Glauber dynamics of the Ising antiferromagnet on the checkerboard lattice

Every site of the checkerboard lattice (each site has 4 axial bonds and 2 diagonal bonds) has a spin + or −. A configuration's weight has a factor 4/5 per axial bond with equal spins and 2/5 per diagonal bond with equal spins. At rate 1 each site is redrawn given the rest. Bound the generator's least nonzero decay rate Δ, for all large periodic systems whose sides are multiples of 6 cells.

All bounds and ranges are rounded outwards (lower limits down, upper ones up). The percentage width comes from the printed bounds.

Dobrushin's bound. A one-site difference between two coupled copies heals at rate 1. It spreads to a neighbour no faster than its influence, the total variation by which it changes that neighbour's law. So Δ ≥ 1 − Σ influence. Throughout, outside neighbours are treated as independent, even if shared or adjacent, which only adds cases. A site's law, as one neighbour (the partner) changes, with one row for each value of its odds:
other neighbours | odds +:− without the partner | P(+) if the partner is +, − | influence (decimals rounded up)
axial bond (largest only):
axial +++, diagonal +− | 64:125 | 256/881, 16/41 | 0.0997
axial +++, diagonal −− | 16:5 | 64/89, 4/5 | 36/445
axial ++−, diagonal +− | 4:5 | 16/41, 1/2 | 9/82
axial ++−, diagonal −− | 5:1 | 4/5, 25/29 | 9/145
axial +−−, diagonal ++ | 1:5 | 4/29, 1/5 | 9/145
axial +−−, diagonal +− | 5:4 | 1/2, 25/41 | 9/82
axial −−−, diagonal ++ | 5:16 | 1/5, 25/89 | 36/445
axial −−−, diagonal +− | 125:64 | 25/41, 625/881 | 0.0997
diagonal bond (largest only):
axial ++++, diagonal − | 128:125 | 256/881, 64/89 | 0.4286
axial +++−, diagonal + | 32:125 | 64/689, 16/41 | 0.2974
axial +++−, diagonal − | 8:5 | 16/41, 4/5 | 84/205
axial ++−−, diagonal + | 2:5 | 4/29, 1/2 | 21/58
axial ++−−, diagonal − | 5:2 | 1/2, 25/29 | 21/58
axial +−−−, diagonal + | 5:8 | 1/5, 25/41 | 84/205
axial +−−−, diagonal − | 125:32 | 25/41, 625/689 | 0.2974
axial −−−−, diagonal + | 125:128 | 25/89, 625/881 | 0.4286
With the largest influences rounded up, 1 − (4·9/82 + 2·0.4286) is about −0.30, so it fails.

Pairs. Minus the generator is a sum H of projectors hₓ = 1 − (conditional average over site x), which commute unless adjacent, so H² ≥ H + Σ{h,h′} over bonds. Also {h,h′} ≥ −c(h + h′), with c the two sites' maximal correlation given the rest. The largest distinct values:
bond | their odds without each other | joint weights | c²
axial | 4:5, 4:5 | [[16,25], [25,25]] | 225²/(41·50·41·50) = 81/6724
diagonal | 128:125, 128:125 | [[16384,40000], [40000,15625]] | 0.18363
So the largest c on each bond equals the largest influence, and this gains nothing on Dobrushin.

Clusters. A semidefinite program shares the products in H² among the bonds and the connected sets of k sites, so that each set's Σb{h,h′} + Σah is ≥ 0 for every boundary. Then Δ ≥ 1 − Σa, summed over the sets that contain a site.
k | shapes | boundary cases | Δ ≥ (each a constant) | Δ ≥ (each a depends on the neighbours) | unknowns in the latter | seconds
2 | 2 | 133 | fails (≈ −0.30) | fails (≈ −0.11) | 44 | 0.05
3 | 4 | 2394 | 0.129 | 0.237 | 274 | 4
Without the positive products of non-neighbours, k = 3 gives 0.236.

Upper bound. Δ ≤ ⟨H²⟩/⟨H⟩ for any test function. Take Σεₓuₓ, with u = 1, −1 on +, − and ε having phases in multiples of π/3 whose differences have mean cosine 0 on axial bonds and −1 on diagonal bonds (averaging over the pattern's symmetric images gives every such bond that mean). With dₓ = hₓuₓ, the ratio is 1 + 2Σ_bonds Re(ε*ε′)⟨dd′⟩/Σ_sites |ε|²⟨d²⟩. Each average lies between its extremes over all boundary conditions of a surrounding patch:
patch | ⟨d²⟩ | ⟨dd′⟩ axial | ⟨dd′⟩ diagonal | Δ ≤
10 sites (0.02 s) | 0.544 to 0.79 | 0.0352 to 0.0699 | 0.21 to 0.278 | 0.469
14 sites (0.04 s) | 0.599 to 0.748 | 0.0365 to 0.0687 | 0.211 to 0.276 | 0.436
20 sites (0.6 s) | 0.634 to 0.728 | 0.0445 to 0.0607 | 0.22 to 0.267 | 0.396
Per cell, the last is 1 + (−4·0.22)/(2·0.728). So 0.237 ≤ Δ ≤ 0.396, a width of 40% of the upper bound.